Ising model on the trillium lattice, with J₁, J₂, J₃, J₅ and h

The infinite trillium lattice has sites (2,1,−1), (0,0,0), (−1,2,1), (1,−1,2), repeated with periods (4,0,0), (0,4,0) and (0,0,4), with metric R² = x² + y² + z². Each site has a spin σ = ±1, and H = Σ J σᵢσⱼ − Σ h σᵢ, counting each pair once, with couplings labelled by symmetry class.

class | R² | example | pairs per site
1 | 6 | (2,1,−1) to (0,0,0) | 3
2 | 14 | (0,0,0) to (3,2,1) | 6
3 | 16 | (0,0,0) to (4,0,0) | 3
5 | 30 | (0,0,0) to (−5,2,1) | 6

Bound the ground-state energy per site, E₀, for (J₁, J₂, J₃, J₅, h) = (8, −3, 3, −1, 1), (−6, 1, 2, 1, 3) and (4, 1, −1, 1, 7).

With spatial averages M = ⟨σ⟩ and C = ⟨σᵢσⱼ⟩, the energy per site is E = 3J₁C₁ + 6J₂C₂ + 3J₃C₃ + 6J₅C₅ − hM. An inequality that holds in every state of a small cluster can be averaged over all the cluster's symmetry images. That makes it a linear constraint on these moments in any configuration, periodic or not. Below, a, b, c, … are the values on a cluster's sites, in order, and brackets give the classes of their pairs. Each step adds a constraint that the last optimum violates, and minimizes E again. The steps were picked from a wider search, with the final certificate known.

For (8, −3, 3, −1, 1), E = −M + 24C₁ − 18C₂ + 9C₃ − 6C₅. Term by term, E ≥ −58 at the moments (M, C₁, C₂, C₃, C₅) = (1, −1, 1, −1, 1).
On the pair a (2,1,−1), b (0,0,0) [in class 1], L₁ = ⟨(1−a)(1−b)⟩ = 1 − 2M + C₁ ≥ 0. It was −2 at the last optimum; now linear programming gives E ≥ −57 at (0, −1, 1, −1, 1).
On the triangle a (0,0,0), b (4,0,0), c (2,1,3) [ac, bc in class 2; ab in 3], ⟨(a+b−c)²⟩ = 3 − 4C₂ + 2C₃ ≥ 1, as the sum is odd, so L₂ = 1 − 2C₂ + C₃ ≥ 0. It was −2; now E ≥ −39 at (0, −1, 1, 1, 1).
On (−2,1,−1), (0,0,0), (−1,2,1) [all pairs in class 1], (a+b+c)² ≥ 1 gives L₃ = 1 + 3C₁ ≥ 0. It was −2; now E ≥ −70/3 at (1/3, −1/3, 1, 1, 1).
On (−2,1,−1), (0,0,0), (3,2,1) [ab in 1; bc in 2; ac in 5], (a+b−c)² ≥ 1 gives L₄ = 1 + C₁ − C₂ − C₅ ≥ 0. It was −4/3; now E ≥ −64/3 at (1/3, −1/3, 0, −1, 2/3).
On (2,1,−1), (0,0,0), (4,0,0) [ab, ac in 1; bc in 3], (a+b+c)² ≥ 1 gives L₅ = 1 + 2C₁ + C₃ ≥ 0. It was −2/3; now E ≥ −58/3 at (1/3, −1/3, 1/3, −1/3, 1/3).
On the tetrahedron a (0,0,0), b (3,2,1), c (1,3,2), d (2,1,3) [bc, bd, cd in 1; ab, ac, ad in 2], ⟨(b+c+d−a−1)²⟩ = 5 − 4M + 6C₁ − 6C₂ ≥ 1, so L₆ = 2 − 2M + 3C₁ − 3C₂ ≥ 0. It was −2/3; now E ≥ −19 at (0, −1/3, 1/3, −1/3, 1/3).
The certificate is E + 19 = (21/4)L₂ + 3L₃ + 6L₄ + (15/4)L₅ + (1/2)L₆, in which no term is negative. From above, a search of periodic cells suggests σ = −1 only where 2x + y + z ≡ 0, 5, 7 mod 8 (8-site cell). Per cell 16 of 24, 16 of 48, 16 of 24 and 16 of 48 pairs are antiparallel, which matches the optimum, so E₀ = −19.
Relative to the ordering energy (a uniformly random configuration’s energy minus this one’s), 19, the gap went 205%, 200%, 105%, 23%, 12%, 1.8%, 0, and dropping one constraint reopens it to 39% (L₂), 16% (L₃), 21% (L₄), 12% (L₅) or 1.8% (L₆). For general couplings the multipliers are (12J₅ − 12J₂ − 3h)/4 on L₂, J₁ − 2J₂ − 2J₃ + 4J₅ − h on L₃, −6J₅ on L₄, (12J₂ + 12J₃ − 12J₅ + 3h)/4 on L₅ and h/2 on L₆. Varying h alone, the proof holds for 0 ≤ h ≤ 4.

For (−6, 1, 2, 1, 3), E = −3M − 18C₁ + 6C₂ + 6C₃ + 6C₅. With L₁ to L₆, E ≥ −39 at (1, 1, −1, −1, −1).
On (0,0,0), (−5,2,1) [in class 5], L₇ = ⟨(1−a)(1−b)⟩ = 1 − 2M + C₅ ≥ 0. It was −2; now E ≥ −36 at (0, 1, −1, −1, −1).
On the sites of L₅, (b+c−a)² ≥ 1 gives L₈ = 1 − 2C₁ + C₃ ≥ 0. It was −2; now E ≥ −24 at (0, 1, −1, 1, −1).
On (2,1,−1), (0,0,0), (−1,2,1) [ab, bc in 1; ac in 2], (a−b+c)² ≥ 1 gives L₉ = 1 − 2C₁ + C₂ ≥ 0. It was −2; now E ≥ −18 at (0, 0, −1, −1, −1).
On (2,5,−1), (0,0,0), (4,0,0) [bc in 3; ab, ac in 5], (a+b+c)² ≥ 1 gives L₁₀ = 1 + C₃ + 2C₅ ≥ 0. It was −2; now E ≥ −27/2 at (1/2, 0, −1, −1, 0).
On (0,0,0), (3,2,1) [in class 2], L₁₁ = ⟨(1−a)(1−b)⟩ = 1 − 2M + C₂ ≥ 0. It was −1; now E ≥ −13 at (1/3, 1/3, −1/3, −1/3, −1/3).
On a (1,−1,−2), b (2,1,−1), c (0,0,0), d (4,0,0), e (−1,−2,1), f (−1,2,1), g (1,−1,2), add these lines, whose means follow the arrows:
  b + c − (f + g) − 2(a + d + e) → −6M
  eg − (ab + ac + bd + ce + cf + cg) → −5C₁
  2(ad + ae) + dg + fg → 6C₂
  ag + ef − cd → C₃
  2de + df → 3C₅
  af − be → 0, in a further class 4, with R² = 22
Over 2⁷ states the least sum is −5, so L₁₂ = 5 − 6M − 5C₁ + 6C₂ + C₃ + 3C₅ ≥ 0. It was −2; now E ≥ −38/3 at (2/9, 5/9, 1/9, 1/9, −5/9).
On a (1,−1,−2), b (2,1,−1), c (0,0,0), d (4,0,0), e (−1,−2,1), f (−1,2,1), add:
  −(ac + bd + ce + cf) → −4C₁
  ad + ae → 2C₂
  ef − cd → 0, in class 3
  2de + df → 3C₅
  af − be → 0, in class 4
Over 2⁶ states the least sum is −3, so L₁₃ = 3 − 4C₁ + 2C₂ + 3C₅ ≥ 0. It was −2/3; now E ≥ −12 at (0, 1/3, −1/3, −1/3, −1/3).
The certificate is E + 12 = (19/4)L₈ + L₉ + (3/4)L₁₀ + (1/2)L₁₂ + L₁₃. Take σ = −1 only where y + z ≡ 0, 1, 7 mod 8 (8-site cell). Per cell 8 of 24, 32 of 48, 16 of 24 and 32 of 48 pairs are antiparallel, which matches the optimum, so E₀ = −12.
Relative to the ordering energy, 12, the gap went 225%, 200%, 100%, 50%, 13%, 8.3%, 5.6%, 0, and dropping one constraint reopens it to 31% (L₈), 2.4% (L₉), 4.2% (L₁₀), 8.3% (L₁₂) or 5.6% (L₁₃). The simpler choice of σ = +1 everywhere has moments (1, 1, 1, 1, 1), so the certificate's nonzero terms are L₁₀ = 4, L₁₂ = 4 and L₁₃ = 4, and it lies (3/4)·4 + (1/2)·4 + 4 = 9 above the lower bound.

For (4, 1, −1, 1, 7), E = −7M + 12C₁ + 6C₂ − 3C₃ + 6C₅. With L₁ to L₁₃, E ≥ −472/27 at (1/27, −1/3, −7/9, 1, −25/27).
On (2,−3,−1), (0,0,0), (3,2,1) [ab, bc in 2; ac in 5], (a+b+c)² ≥ 1 gives L₁₄ = 1 + 2C₂ + C₅ ≥ 0. It was −40/27; now E ≥ −40/3 at (1/3, −1/3, −1/3, 1, −1/3).
On the tetrahedron a (2,1,−1), b (0,0,0), c (3,−2,1), d (1,3,2) [ab in 1; ac, ad, bc, bd in 2; cd in 5], ⟨(a+b+c+d−1)²⟩ = 5 − 8M + 2C₁ + 8C₂ + 2C₅ ≥ 1, so L₁₅ = 2 − 4M + C₁ + 4C₂ + C₅ ≥ 0. It was −4/3; now E ≥ −118/9 at (1/9, −1/3, −1/9, 1, −7/9).
On (0,0,0), (4,0,0), (−1,−2,1) [ac in 1; ab in 3; bc in 5], (b+c−a)² ≥ 1 gives L₁₆ = 1 − C₁ − C₃ + C₅ ≥ 0. It was −4/9; now E ≥ −106/9 at (1/9, −1/3, −1/9, 5/9, −7/9).
On the sites of L₄, (a+b+c)² ≥ 1 gives L₁₇ = 1 + C₁ + C₂ + C₅ ≥ 0. It was −2/9; now E ≥ −58/5 at (1/5, −1/3, −1/15, 11/15, −3/5).
On (−6,1,−1), (0,0,0), (−1,2,1) [bc in 1; ac in 5; ab in a further class 7′, with R² = 38], (a+b+c)² ≥ 1 gives 1 + C₁ + C₅ + C₇′ ≥ 0. On (0,−4,0), (4,0,0), (−1,2,1) [bc in 5; ab in a further class 6′, with R² = 32; ac in 7′], (b+c−a)² ≥ 1 gives 1 + C₅ − C₆′ − C₇′ ≥ 0. On the tetrahedron a (−4,0,0), b (0,0,0), c (0,4,0), d (1,−1,2) [bd in 1; ab, bc in 3; ad, cd in 5; ac in 6′], ⟨(a−b+c+d−1)²⟩ = 5 − 4M − 2C₁ − 4C₃ + 4C₅ + 2C₆′ ≥ 1, so 2 − 2M − C₁ − 2C₃ + 2C₅ + C₆′ ≥ 0. Adding these three cancels C₆′ and C₇′ and leaves 4 − 2M − 2C₃ + 4C₅ ≥ 0, or L₁₈ = 2 − M − C₃ + 2C₅ ≥ 0. It was −2/15; now E ≥ −80/7 at (1/7, −1/3, −1/7, 17/21, −11/21).
The certificate is E + 80/7 = 4L₃ + (10/7)L₁₅ + (12/7)L₁₆ + (2/7)L₁₇ + (9/7)L₁₈. Take σ = −1 only where z ≡ 0, 1, 4 mod 7 (28-site cell). Per cell 56 of 84, 96 of 168, 8 of 84 and 128 of 168 pairs are antiparallel, which matches the optimum, so E₀ = −80/7.
Relative to the ordering energy, 80/7, the gap went 53%, 17%, 15%, 3.1%, 1.5%, 0, and dropping one constraint reopens it to 31% (L₃), 17% (L₁₅), 1.8% (L₁₆), 0.33% (L₁₇) or 1.5% (L₁₈). As C₃ = 17/21 − (2/3)L₃ − (1/7)L₁₅ − (11/7)L₁₆ + (4/7)L₁₇ + (4/7)L₁₈, any configuration within ε of E₀ has 17/21 − (11/12)ε ≤ C₃ ≤ 17/21 + 2ε.

The searches whose results were kept took 2 s.